A bulk donor with Rashba coupling

In effective atomic units, H = ½p² + 0.2(σ_xp_y − σ_yp_x) − 1/r, with Pauli matrices σ. Enclose E, the lowest level with J_z = L_z + σ_z/2 = 1/2 and even parity in z, in the 3D continuum.

Bounds are rounded outwards (lower ones down, upper ones up), and each ε up to which W ≥ 0 is proved is rounded down. Gaps and percentages come from the printed numbers.

Without the attraction, H₀ has the lowest band ½p² − √((0.2p_y)² + (0.2p_x)²). Its minimum is at |p| = 0.2, where the energy is E₀ = −0.2²/2 = −0.02.

Absorbing the coupling into a matrix gauge field costs at most (0.04 + 0.04)/2, so the diamagnetic inequality gives E ≥ −0.5 − 0.04 = −0.54. Giving 0.415p² to the attraction puts its lowest level in this sector, n = 1, at −0.5/0.83. Then the band of H₀ − 0.415p² starts at −0.2²/0.34 = −2/17. Together, E ≥ −0.7201. From above, the trial function e^(−λr) with nℓ, m, spin = 1s, 0, ↑ has ⟨H⟩ = 0.5λ² − λ, and λ = 1 gives E ≤ −0.5.

To prove E ≥ ε, show that H − ε has no negative eigenvalue. For a share t of the kinetic energy, write H − ε = [t(p² + λ²)/2 − 1/r] + W. The bracket is diagonal in the Sturmians, which are Coulomb functions with the common exponent λ and ⟨1/r⟩ = 1. Its entries are tλn − 1, with n = radial nodes + ℓ + 1, so only the first few are negative. If W ≥ 0, then W ≥ WP(PWP)⁻¹PW for any projector P (Aronszajn), and with P on a few Sturmians that leaves a finite matrix. For one function φ, with w = ⟨s, Wφ⟩ on each Sturmian s, the determinant changes sign, so that one negative eigenvalue is lifted, if ⟨φ, Wφ⟩ + Σw²/(tλn − 1) < 0. Sturmians left out of a table have w = 0.

Take t = 0.84, λ = 1 and ε = −0.5471. Then the band of H₀ − 0.42p² starts at −0.2²/0.32 = −0.125. That is at least ε + tλ²/2 = −0.1271, so W ≥ 0. For the single Sturmian φ with nℓ, m, spin = 1s, 0, ↑,
  Wφ = [0.16/r + 0.0471 + 0.2(σ_xp_y − σ_yp_x)]φ.
The table has each operator's element between s and φ at λ = 1. By scaling, w is their sum with the weights 0.0471 and 0.2, plus 0.16 for s = φ.
s (nℓ, m, spin) | overlap | σ_xp_y − σ_yp_x | w | tλn − 1 | w²/(tλn − 1)
1s, 0, ↑ | 1 | 0 | 0.20710 | −0.16 | −0.26807
2s, 0, ↑ | −√2/2 | 0 | −0.033305 | 0.68 | 0.00163
2p, 1, ↓ | 0 | −1 | −0.20000 | 0.68 | 0.058824
The last column and ⟨φ, Wφ⟩ = 0.20710 add up to −5.2e-4 < 0. That lifts the bracket's only negative entry, so E ≥ −0.5471.

A mixture φ = Σ c·s does better, at t = 0.83, λ = 1 and ε = −0.54. Then the band of H₀ − 0.415p² starts at −0.2²/0.34 = −2/17. That covers ε + tλ²/2 = −0.125. With ⟨X⟩ for ⟨s, Xφ⟩ at λ = 1,
  w = ⟨s, Wφ⟩ = 0.17·n·c + 0.04⟨1⟩ + 0.2⟨σ_xp_y − σ_yp_x⟩.
s (nℓ, m, spin) | c | ⟨1⟩ | ⟨σ_xp_y − σ_yp_x⟩ | w | tλn − 1 | w²/(tλn − 1)
1s, 0, ↑ | 5 | 5.000 | −1.000 | 0.8500 | −0.17 | −4.250
2s, 0, ↑ | 0 | −3.536 | 0 | −0.1414 | 0.66 | 0.030
2p, 1, ↓ | 1 | 2.000 | −5.000 | −0.5800 | 0.66 | 0.5097
3s, 0, ↑ | 0 | 0 | 0.5774 | 0.1155 | 1.49 | 0.0090
3p, 1, ↓ | 0 | −1.000 | 0 | −0.04000 | 1.49 | 0.0011
3d, 0, ↑ | 0 | 0 | −0.8165 | −0.1633 | 1.49 | 0.018
Here Σ cw = 3.670 and the last column sums to −3.682. Their total is negative, so E ≥ −0.54.

Now P takes all Sturmians with n ≤ N. The upper bound is Rayleigh–Ritz's in the same shells, with its own λ, and both are checked in interval arithmetic.
N | functions | λ | t | lower | upper | gap/binding | seconds, given λ
1 | 1 | 1 | 0.84 | −0.5468 | −0.500 | 0.090 | 0.007
2 | 3 | 1 | 0.83 | −0.53876 | −0.53785 | 0.0018 | 0.008
3 | 6 | 1 | 0.834 | −0.5385863 | −0.538566 | 3.9e-5 | 0.009
5 | 15 | 1 | 0.83 | −0.5385836612 | −0.5385836566 | 8.9e-9 | 0.008
The binding energy obeys 0.5185836566 ≤ E₀ − E ≤ 0.5185836612, and relative gaps use its lower end. The earlier lower bounds fall short of the best upper one by 0.27% (diamagnetic inequality), 35% (shared kinetic energy), 1.6% (one-function projection) and 0.27% (mixture).

Perturbation theory from −1/2 adds −0.04 (ℓ = 1) at second order. Its total, −0.54000, is below the best lower bound by 0.27% of the binding energy.

At N = 3 and λ = 1, a small t leaves more Sturmians with tλn < 1, and a large t makes W ≥ 0 fail sooner:
t | 1/(tλ) | W ≥ 0 is proved up to ε = | lower
0.08 | 12.5 | −0.0618 | none found
0.2 | 5.00 | −0.1250 | none found
0.5 | 2.00 | −0.2900 | −0.538618
0.834 | 1.20 | −0.5375 | −0.5385863
0.91 | 1.10 | −0.6773 | −0.678

The best Ritz function's moments (uncertified), with the first trial's in brackets, are ⟨1/r⟩ ≈ 1.00 (1.00), ⟨r⟩ ≈ 1.49 (1.50), ⟨σ_xp_y − σ_yp_x⟩ ≈ −0.373 (0) and ⟨σ_z⟩ ≈ 0.866 (1.00). The weights of ℓ = 0, 1 and 2 are 0.9325, 0.0668 and 6.3e-4.

Varying a factor on the coupling:
factor | E₀ | binding at least | at most
0.3 | −0.0018 | 0.50178 | 0.50179
0.7 | −0.0098 | 0.50943 | 0.50944
1 | −0.02 | 0.51858 | 0.51859
1.4 | −0.0392 | 0.53427 | 0.53428

The sector's lowest level of H + g(σ_xp_y − σ_yp_x) is concave in g, and its slope is the mean ⟨σ_xp_y − σ_yp_x⟩. So the chords between lower bounds at ±g and E ≤ −0.5385836566 enclose that mean.
g | lower at g | lower at −g | mean ≥ | ≤
0.06 | −0.5638407904 | −0.5192390834 | −0.421 | −0.322
0.006 | −0.5408526739 | −0.5363737658 | −0.3782 | −0.3683
0.0006 | −0.5388079116 | −0.5383600019 | −0.3738 | −0.3727